The first electron miniband of a CdZnSe/ZnSe superlattice with five layers in 9.6 nm

At zero in-plane momentum, an electron's envelope u(z) has H = −(d/dz) p (d/dz) + V, with p = (38.1/m) meV nm² for a relative mass m. These model layers repeat without end:

layer | material | d (nm) | V (meV) | m
1 | ZnSe | 0.8 | 250 | 0.16
2 | Cd0.3Zn0.7Se | 4 | 0 | 0.14
3 | Cd0.15Zn0.85Se | 0.8 | 120 | 0.15
4 | ZnSe | 0.5 | 250 | 0.16
5 | Cd0.3Zn0.7Se | 3.5 | 0 | 0.14

Enclose miniband 1 for all Bloch vectors, in meV.

All bounds are rounded outwards (lower ones down, upper ones up). Widths, gaps and percentages come from the printed bounds.

A free (Neumann) cut lets u jump, so it can only lower the levels. A hard (Dirichlet) one forces u = 0, and can only raise them. Neither leaves any dependence on the Bloch vector. Cutting all five interfaces leaves boxes with levels V + p(jπ/d)², from j = 0 if free and j = 1 if hard. Here p ≈ 238.13, 272.14, 254.0, 238.13, 272.14 and pπ²/d² ≈ 3672, 167.9, 3917, 9401, 219.3. Rounded outwards, the free levels start 0, 0 and the hard ones 168, 220.

Cutting through the middles of layers 1 and 4 leaves two wells.

between layers | lowest free levels ≥ | lowest hard levels ≤
1 and 4 | 36.6 | 91.9, 366.6
4 and 1 | 33.3, 227.5 | 151.5

Sorted, these put miniband 1 in [33.3, 91.9] and miniband 2 above 36.6, which doesn't separate them.

Each level is certified by a count. A layer's solution with end values u and w gives ⟨H − E⟩ = a(u² + w²) − 2buw, where q = √(|E − V|/p), a = pq cot qd and b = pq/sin qd (hyperbolic if E < V). Adding these forms gives an exact Schur complement, a cyclic matrix in which neighbouring interfaces couple by −b (the last by +b if u is antiperiodic). So the levels below E number Σ ⌊qd/π⌋, over layers with E > V, plus that matrix's negative pivots (Wittrick–Williams).

By Floquet theory the bottom of miniband 1 is the first periodic level. At E = 35.9, with p and q unrounded in the later columns:

layer | E − V | q | qd | a | b
1 | −214.1 | 0.9482 | 0.759 | 352.67 | 270.92
2 | 35.9 | 0.3632 | 1.453 | 11.72 | 99.53
3 | −84.1 | 0.5754 | 0.460 | 339.62 | 306.56
4 | −214.1 | 0.9482 | 0.474 | 511.41 | 458.87
5 | 35.9 | 0.3632 | 1.271 | 30.53 | 103.45

From the interface before layer 1, the diagonal is 383.20, 364.39, 351.34, 851.03, 541.94 and the corner entry −103.45. These rounded entries have pivots 383, 173, 294, 531, 1.3, of the same signs as the exact ones, so the count is 0 + 0 = 0 and the bottom is above 35.9.

The top of miniband 1 is the first antiperiodic level. At E = 57.3:

layer | E − V | q | qd | a | b
1 | −192.7 | 0.8996 | 0.720 | 347.352 | 273.435
2 | 57.3 | 0.4589 | 1.835 | −33.840 | 129.379
3 | −62.7 | 0.4968 | 0.397 | 334.047 | 309.292
4 | −192.7 | 0.8996 | 0.450 | 507.942 | 460.563
5 | 57.3 | 0.4589 | 1.606 | −4.399 | 124.953

From the interface before layer 1, the diagonal is 342.953, 313.512, 300.207, 841.989, 503.543 and the corner entry 124.953. These rounded entries have pivots 343, 95.5, 125, 76.3, −1.2, of the same signs as the exact ones, so the count is 0 + 1 = 1 and the top is below 57.3.

Bisecting on the same count gives the levels for each choice of cut:

cut at | bottom ≥ | top ≤ | excess over the last row's width | time
every interface | 0 | 168 | 689% | –
every barrier | 33.3 | 91.9 | 175% | 0.2 s
middle of layer 1 only | 35.6 | 62.7 | 27% | 82 ms on average
middle of layer 2 only | 35.9 | 68.0 | 51% | –
middle of layer 3 only | 30.6 | 61.9 | 47% | –
middle of layer 4 only | 34.9 | 58.8 | 12% | –
middle of layer 5 only | 35.97 | 57.51 | 1.1% | –
no cut | 35.99 | 57.29 | – | 61 ms

The free cut in layer 4 loses about 1.1 at the bottom. Adding γu² just after it and subtracting γu² just before it changes nothing in the uncut crystal, but makes the bound 35.73 at γ = 13, 35.99 at γ = 26 and 35.02 at γ = 52 meV nm. These γ are chosen from the uncut crystal's edge state, as about half, once and twice its p(du/dz)/u ≈ 26.1 there.

With no cut, the bottom is also at most 36.00 and the top at least 57.28, so the width lies in [21.28, 21.30]. Miniband 2 starts in [68.05, 68.06], so the gap above lies in [10.76, 10.78].